Making a bootstrap see the offset charge of a Cooper-pair box with Josephson energy −cos φ

An island has H = 4(n − g)² + V in units of e²/2C, with V = −cos φ and offset charge g = 0.4. The phase has period 2π, and n = −i d/dφ counts Cooper pairs, with no cut-off. Bound the ground energy E₀.

Bounds, including those on the charging energy, ε and the shift, are rounded outwards (lower ones down, upper ones up). Gaps and percentages come from the printed numbers.

The charging energy is 4n² − 3.2n + 0.64. With u = exp(iφ), n − g has the same commutators as n, so squares alone can't prove more than the ground energy at g = 0. But charges are integers, which makes P = n(n − 1) nonnegative.

Subtracting
  2.7n(n − 1)
leaves the charging energy 1.3n² − 0.5n + 0.64, which is at least 0.5919 for all real n. Its offset can only raise the energy, so E₀ ≥ 0.5919 + min ε, where ε is the local energy of any exp F under 1.3n² + V. Take
  F = 0.5 cos φ
  ∂F = −0.5 sin φ
  ε = −0.1625 − 0.35 cos φ + 0.1625 cos 2φ
A sum of squares proves ε ≥ −0.42, so E₀ ≥ 0.1719. On the charge states −1, 0, 1, 2,
  H = [7.84, −0.5, 0, 0; −0.5, 0.64, −0.5, 0; 0, −0.5, 1.44, −0.5; 0, 0, −0.5, 10.24],
and the vector (0.07, 1, 0.48, 0.02) gives E₀ ≤ 0.36796.

Level L imposes ⟨O†O⟩ ≥ 0 on products of up to L of V's exponentials, or up to L − 1 and one charge, and ⟨O†PO⟩ ≥ 0 on products of up to L − 1. The duals are checked exactly. The gap is the distance to the best upper bound, relative to the shift E₀(g) − E₀(0) ≈ 0.489.

L | free moments | lower bound without P | with P | gap | seconds
1 | 5 | −0.22 | 0.174 | 0.40 | 0.02
2 | 11 | −0.1233 | 0.3657 | 0.0041 | 0.02
3 | 17 | −0.121782 | 0.3676967 | 1.6×10⁻⁵ | 0.02
4 | 23 | −0.12176570 | 0.36770432 | 6.1×10⁻⁸ | 0.04

A trial state with |n| ≤ 30 gives E₀ ≤ 0.36770435. At g = 0, the last bound without P and a similar trial state put E₀(0) in [−0.12176570, −0.12176554], so the shift lies in [0.48946986, 0.48947005]. At level 2 the heaviest term with P is about 2.9 O†PO, with O ≈ 1 − 0.1u − 0.1u⁻¹, rounded to tenths and without any smaller terms.

kept at level 2 (selected cases) | lower bound | part of the full gain
no P | −0.1233 | 0%
only ⟨P⟩ ≥ 0 | 0.2653 | 79.5%
everything | 0.3657 | 100%

The last optimum without P has ⟨n⟩ = g and ⟨n(n − 1)⟩ = −0.21, which no integer charge allows.

As the offset varies:

g | E₀, from level 2 and a trial state
0.1 | [−0.0886, −0.0864]
0.2 | [0.0141, 0.0173]
0.3 | [0.1755, 0.1798]
0.5 | [0.47002, 0.47066]